Replacing an exponential by a rational function for a Yukawa well in two dimensions

(a) A particle in two dimensions has H = −∇² + V with V = −1/r − 60e^(−r)/r (ħ²/2m = 1). E₀ is its lowest energy with angular momentum ℓ = 1. Enclose E₀ using only rational arithmetic for the lower bound.
(b) As in (a), with V = −2/r − 60e^(−r)/r.
(c) As in (a), with V = −4/r − 60e^(−r)/r.

Bounds are rounded outwards (lower ones down, upper ones up). Gaps and percentages come from the rounded numbers as printed.

(a) Writing ψ = re^(iθ)f(r) makes f a radial function in 4 dimensions, with ∇²f = f″ + 3f′/r and weight r³.

For real W(r), integrating ‖f′ + Wf‖² by parts gives H = A†A + U, with A = d/dr + W and U = V + div W − W², where div W = W′ + 3W/r (it is enough to treat f that vanish near r = 0). As A†A ≥ 0, E₀ ≥ inf U, and a number lies under U if the difference can be written with no negative term. Cutting the series of e^r makes the well deeper, so V may be replaced by a rational function under it.

With V ≥ −1/r − 60/(r + r²) and W = (378r + 407)/(20(r + 1)),
  div W − W² = −(142884r³ + 285012r² + 119129r − 24420)/(400r(r + 1)²)
  r(r + 1)²(U + 4307/12) = 128r³/75 + 1291r²/300 − 1087r/1200 + 1/20 = (r − 1/8)²(128r/75 + 73/100) + 4(r − 3/32)² + 11/3200 ≥ 0
so E₀ ≥ −4307/12 > −358.917.

With V ≥ −1/r − 60/(r + r² + r³/2) and W = 2(60r + 61)/(3(r² + 2r + 2)),
  div W − W² = −2(6840r³ + 13377r² + 5270r − 1098)/(9r(r² + 2r + 2)²)
  (r² + 2r + 2)²(U + 2859/8) = 2859r⁴/8 + 2857r³/2 + 1335r² − 725r/3 + 187/18 = (r − 1/12)²(2859r²/8 + 1104r + 1496) + 6145r³/16 + 7879r²/384 ≥ 0
so E₀ ≥ −2859/8 = −357.375.

Upper bound. With the true V, f = e^(−ar) has ⟨H⟩ = a² − 2a/3 − 40a(2a/(2a + 1))³, least near a = 20.3. For a = 61/3, E₀ ≤ 3721/9 − 122/9 − (2440/3)(122/125)³ < −356.278.

So −357.375 ≤ E₀ ≤ −356.278, a gap of 0.27% of the kinetic energy (411). Numerically (uncertified) E₀ ≈ −356.2842. On the same scale the lower bounds −358.917 and −357.375 miss it by 0.64% and 0.27%, and the upper by 0.0015%.

(b) With V ≥ −2/r − 60/(r + r²) and W = (191r + 207)/(10(r + 1)),
  div W − W² = −(36481r³ + 73344r² + 31069r − 6210)/(100r(r + 1)²)
  r(r + 1)²(U + 1491/4) = 397r³/50 + 503r²/50 − 97r/50 + 1/10 = (9409/1000)(r − 10/97)² + 397r³/50 + 651r²/1000 ≥ 0
so E₀ ≥ −1491/4 = −372.75.

With V ≥ −2/r − 60/(r + r² + r³/2) and W = (577r + 622)/(30(r + 1)),
  div W − W² = −(332929r³ + 665858r² + 280324r − 55980)/(900r(r + 1)²)
  r(r + 1)²(r² + 2r + 2)(U + 7413/20) = 164r⁵/225 + 206r⁴/225 + 49997r³/900 + 7421r²/150 − 4159r/450 + 2/5 = (r − 1/12)²(164r³/225 + 28r²/27 + 1288r/25 + 288/5) + 21r³/5 + 11003r²/24300 ≥ 0
so E₀ ≥ −7413/20 = −370.65.

Upper bound. With the true V, f = e^(−ar) has ⟨H⟩ = a² − 4a/3 − 40a(2a/(2a + 1))³, least near a = 20.6. For a = 41/2, E₀ ≤ 1681/4 − 82/3 − 820(41/42)³ < −369.895.

So −370.650 ≤ E₀ ≤ −369.895, a gap of 0.18% of the kinetic energy (424). Numerically (uncertified) E₀ ≈ −369.9066. On the same scale the lower bounds −372.750 and −370.650 miss it by 0.67% and 0.18%, and the upper by 0.0027%.

(c) With V ≥ −4/r − 60/(r + r²) and W = 4(15r + 16)/(3(r + 1)),
  div W − W² = −4(900r³ + 1785r² + 748r − 144)/(9r(r + 1)²)
  (r + 1)²(U + 3604/9) = 4r²/9 + 32r/9 ≥ 0
so E₀ ≥ −3604/9 > −400.445.

With V ≥ −4/r − 60/(r + r² + r³/2) and W = (129r + 128)/(3(r² + 2r + 2)),
  div W − W² = −(15867r³ + 30318r² + 11752r − 2304)/(9r(r² + 2r + 2)²)
  (r² + 2r + 2)²(U + 1994/5) = 1994r⁴/5 + 7956r³/5 + 7057r²/5 − 4954r/15 + 784/45 = (r − 1/10)²(1994r²/5 + 41774r/25 + 435401/250) + 2521r/1875 + 1391/225000 ≥ 0
so E₀ ≥ −1994/5 = −398.8.

Upper bound. With the true V, f = e^(−ar) has ⟨H⟩ = a² − 8a/3 − 40a(2a/(2a + 1))³, least near a = 21.3. For a = 64/3, E₀ ≤ 4096/9 − 512/9 − (2560/3)(128/131)³ < −397.817.

So −398.800 ≤ E₀ ≤ −397.817, a gap of 0.22% of the kinetic energy (452). Numerically (uncertified) E₀ ≈ −397.8221. On the same scale the lower bounds −400.445 and −398.800 miss it by 0.58% and 0.22%, and the upper by 0.0011%.